One electron on the bare nuclei of C₂H₄N₂O₃ (SMILES NC(=O)C[N+](=O)[O-])

The 11 nuclei of C₂H₄N₂O₃ are fixed by this idealized Z-matrix, in bohr and degrees:
N1
C2 N1 2.6
O3 C2 2.3 N1 120
C4 C2 2.85 N1 117 O3 180
N5 C4 2.8 C2 106 N1 90
O6 N5 2.35 C4 118 C2 110
O7 N5 2.35 C4 117 C2 −75
H8 N1 1.9 C2 115 O3 10
H9 N1 1.9 C2 120 O3 155
H10 C4 2.05 C2 111 N1 −150
H11 C4 2.05 C2 112 N1 −30
One nonrelativistic electron in ℝ³ has H = −½Δ − Σ Zᵢ/rᵢ in atomic units. We enclose the deepest levels of this ion, C₂H₄N₂O₃⁵³⁺.

Bounds are rounded outwards (lower ones down, upper ones up). Percentages come from the printed numbers.

Near a nucleus Z, the other 10 attract by Φ + U₁ + U₂ + …, where the multipole Uₗ has the angular mean square (Mₗrˡ)²/(2l+1), so M₁ is the field. Its 1s level should be near e = −Z²/2 − Φ. Distances are shown rounded, but all sums use them unrounded.
N1: Φ = 6/2.6 + 8/4.25 + 6/4.65 + 7/5.97 + 8/8.02 + 8/5.997 + 2×1/1.9 + 1/6.28 + 1/4.94 ≈ 10.400, so e ≈ −34.900. The fields, 0.89 from C2, 0.44 from O3, 0.28 from C4, 0.28 from H8 and 6 more, combine to M₁ = 1.70; M₂ = 0.457 and M₃ = 0.231.
C2: Φ = 7/2.6 + 8/2.3 + 6/2.85 + 7/4.51 + 8/6.14 + 8/5.53 + 1/3.81 + 1/3.91 + 1/4.06 + 1/4.09 ≈ 13.586, so e ≈ −31.586. The fields, 1.5 from O3, 1.0 from N1, 0.74 from C4, 0.34 from N5 and 6 more, combine to M₁ = 0.550; M₂ = 0.732 and M₃ = 0.444.
O3: Φ = 7/4.25 + 6/2.3 + 6/4.53 + 7/5.89 + 8/6.86 + 8/7.22 + 1/4.57 + 1/5.89 + 1/4.94 + 1/6.12 ≈ 9.798, so e ≈ −41.798. The fields, 1.1 from C2, 0.39 from N1, 0.29 from C4, 0.20 from N5 and 6 more, combine to M₁ = 2.19; M₂ = 0.611 and M₃ = 0.222.
C4: Φ = 7/4.65 + 6/2.85 + 8/4.53 + 7/2.8 + 8/4.42 + 8/4.40 + 1/6.33 + 1/5.005 + 2×1/2.05 ≈ 12.838, so e ≈ −30.838. The fields, 0.89 from N5, 0.74 from C2, 0.41 from O7, 0.41 from O6 and 6 more, combine to M₁ = 1.55; M₂ = 0.284 and M₃ = 0.267.
N5: Φ = 7/5.97 + 6/4.51 + 8/5.89 + 6/2.8 + 2×8/2.35 + 1/7.45 + 1/5.83 + 1/4.01 + 1/3.997 ≈ 13.616, so e ≈ −38.116. The fields, 1.4 from O6, 1.4 from O7, 0.77 from C4, 0.29 from C2 and 6 more, combine to M₁ = 0.372; M₂ = 0.828 and M₃ = 0.504.
O6: Φ = 7/8.02 + 6/6.14 + 8/6.86 + 6/4.42 + 7/2.35 + 8/4.16 + 1/9.33 + 1/8.10 + 1/4.64 + 1/5.85 ≈ 9.891, so e ≈ −41.891. The fields, 1.3 from N5, 0.46 from O7, 0.31 from C4, 0.17 from O3 and 6 more, combine to M₁ = 2.34; M₂ = 0.679 and M₃ = 0.243.
O7: Φ = 7/5.997 + 6/5.53 + 8/7.22 + 6/4.40 + 7/2.35 + 8/4.16 + 1/7.38 + 1/5.19 + 1/6.07 + 1/4.84 ≈ 10.324, so e ≈ −42.324. The fields, 1.3 from N5, 0.46 from O6, 0.31 from C4, 0.20 from C2 and 6 more, combine to M₁ = 2.30; M₂ = 0.648 and M₃ = 0.240.

Cutting space into disjoint balls and their exterior, with Neumann conditions, lowers every level. For a nucleus alone in a ball of radius d, the slopes of hydrogen's regular s and p solutions at Zd give floors, in units of Z²: O (d = 0.7) has its first two levels above −0.503×64 and −0.181×64; N (d = 0.8) has its first two levels above −0.503×49 and −0.181×49; C (d = 0.9) has its first two levels above −0.504×36 and −0.183×36; H (d = 0.5) has no level under −3.056. In N5's ball the others attract by at most Σ Z/(distance − 0.8) ≈ 7/5.17 + 6/3.71 + 8/5.09 + 6/2 + 2×8/1.55 + 1/6.65 + 1/5.03 + 1/3.21 + 1/3.20, which rounds up to 18.9. The exterior's potential is harmonic, so it is lowest on some ball's surface. For each ball, here are that attraction, the floors under its first two levels, and the floor under the potential on its surface.
ball | others | first | second | surface
N1 | 13.5 | −38.2 | −22.4 | −22.3
C2 | 19.5 | −37.7 | −26.1 | −26.2
O3 | 12.1 | −44.3 | −23.7 | −23.6
C4 | 17.6 | −35.8 | −24.2 | −24.3
N5 | 18.9 | −43.6 | −27.8 | −27.7
O6 | 12.3 | −44.5 | −23.9 | −23.8
O7 | 12.8 | −45.0 | −24.4 | −24.3
H11 (the worst H) | 14.7 | −17.8 | – | −16.7
So at most 7 levels lie under ρ = −27.8, set by N5's second level, and the ground energy is at least −45, against −1458 for the united atom.

With that count, Temple's lower bound lies about σ²/(−27.8 − e) under the energy of a trial function with variance σ². A plain 1s has σ² ≈ M₁²/Z² + 9M₂²/2Z⁴ + 45M₃²/Z⁶. The factor 1 + Σ Uₗ(1/(lZ²) + r/((l+1)Z)), over l ≤ L, cancels those multipoles and gains about 9M₁²/4Z⁴ + 15M₂²/2Z⁶ + 525M₃²/8Z⁸.
N1: σ² ≈ 1.70²/49 + 0.457²/534 + 0.231²/2614 ≈ 0.059, and with every remainder bounded it is at most 0.060, costing 0.060/7.10 = 0.0085. Polarizing gains 0.0027 + 1.3×10⁻⁵ + 6.1×10⁻⁷, and leaves σ² ≤ 0.00064, 9.4×10⁻⁵, 6.7×10⁻⁵ for L = 1, 2, 3.
C2: σ² ≈ 0.550²/36 + 0.732²/288 + 0.444²/1037 ≈ 0.010, and with every remainder bounded it is at most 0.011, costing 0.011/3.79 = 0.0029. Polarizing gains 0.00053 + 8.6×10⁻⁵ + 7.7×10⁻⁶, and leaves σ² ≤ 0.0022, 0.00026, 3.3×10⁻⁵ for L = 1, 2, 3.
O3: σ² ≈ 2.19²/64 + 0.611²/910 + 0.222²/5825 ≈ 0.075, and with every remainder bounded it is at most 0.076, costing 0.076/14.0 = 0.0054. Polarizing gains 0.0026 + 1.1×10⁻⁵ + 1.9×10⁻⁷, and leaves σ² ≤ 0.00067, 6.9×10⁻⁵, 5.5×10⁻⁵ for L = 1, 2, 3.
C4: σ² ≈ 1.55²/36 + 0.284²/288 + 0.267²/1037 ≈ 0.067, and with every remainder bounded it is at most 0.068, costing 0.068/3.04 = 0.022. Polarizing gains 0.0042 + 1.3×10⁻⁵ + 2.8×10⁻⁶, and leaves σ² ≤ 0.00056, 0.00025, 0.00016 for L = 1, 2, 3.
N5: σ² ≈ 0.372²/49 + 0.828²/534 + 0.504²/2614 ≈ 0.0042, and with every remainder bounded it is at most 0.0043, costing 0.0043/10.3 = 0.00042. Polarizing gains 0.00013 + 4.4×10⁻⁵ + 2.9×10⁻⁶, and leaves σ² ≤ 0.0015, 0.00012, 6.1×10⁻⁶ for L = 1, 2, 3.
O6: σ² ≈ 2.34²/64 + 0.679²/910 + 0.243²/5825 ≈ 0.086, and with every remainder bounded it is at most 0.087, costing 0.087/14.1 = 0.0062. Polarizing gains 0.0030 + 1.3×10⁻⁵ + 2.3×10⁻⁷, and leaves σ² ≤ 0.00083, 8.9×10⁻⁵, 7.3×10⁻⁵ for L = 1, 2, 3.
O7: σ² ≈ 2.30²/64 + 0.648²/910 + 0.240²/5825 ≈ 0.083, and with every remainder bounded it is at most 0.083, costing 0.083/14.5 = 0.0057. Polarizing gains 0.0029 + 1.2×10⁻⁵ + 2.3×10⁻⁷, and leaves σ² ≤ 0.00076, 8.3×10⁻⁵, 6.7×10⁻⁵ for L = 1, 2, 3.

Lehmann's method treats the 7 functions together: if (H−λ)(H−ρ) is negative on the span of m of them, m levels lie between λ and ρ. Terms between sites are bounded by Cauchy–Schwarz. This and Ritz's upper bounds take 1.0 s of interval arithmetic. The table has each level's enclosure without polarization, its widths before rounding as L grows, and the best enclosure.
level | near | L=0 | widths at L=1, 2, 3 | best | width/Φ
1 | O7 | [−42.3297, −42.3239] | 5×10⁻⁵, 5×10⁻⁶, 4×10⁻⁶ | [−42.326906, −42.326901] | 5×10⁻⁵%
2 | O6 | [−41.8971, −41.8909] | 6×10⁻⁵, 6×10⁻⁶, 4×10⁻⁶ | [−41.893967, −41.893961] | 6×10⁻⁵%
3 | O3 | [−41.8031, −41.7976] | 5×10⁻⁵, 4×10⁻⁶, 3×10⁻⁶ | [−41.800310, −41.800305] | 5×10⁻⁵%
4 | N5 | [−38.11667, −38.11625] | 0.0001, 1×10⁻⁵, 6×10⁻⁷ | [−38.1164321, −38.1164314] | 5×10⁻⁶%
5 | N1 | [−34.9085, −34.9000] | 9×10⁻⁵, 1×10⁻⁵, 8×10⁻⁶ | [−34.902769, −34.902760] | 9×10⁻⁵%
6 | C2 | [−31.5888, −31.5858] | 0.0006, 7×10⁻⁵, 1×10⁻⁵ | [−31.58651, −31.58649] | 0.0001%
7 | C4 | [−30.861, −30.838] | 0.0002, 8×10⁻⁵, 5×10⁻⁵ | [−30.84232, −30.84227] | 0.0004%

The O levels spread over at least 0.526, from O7 up to O3. The N levels spread over at least 3.21, from N5 up to N1. The C levels spread over at least 0.744, from C2 up to C4. To more digits C4's e is in [−30.8380773, −30.8380772], so level 7 lies between 0.00419 and 0.00425 below it. The balls' −45 was 6.3% too low.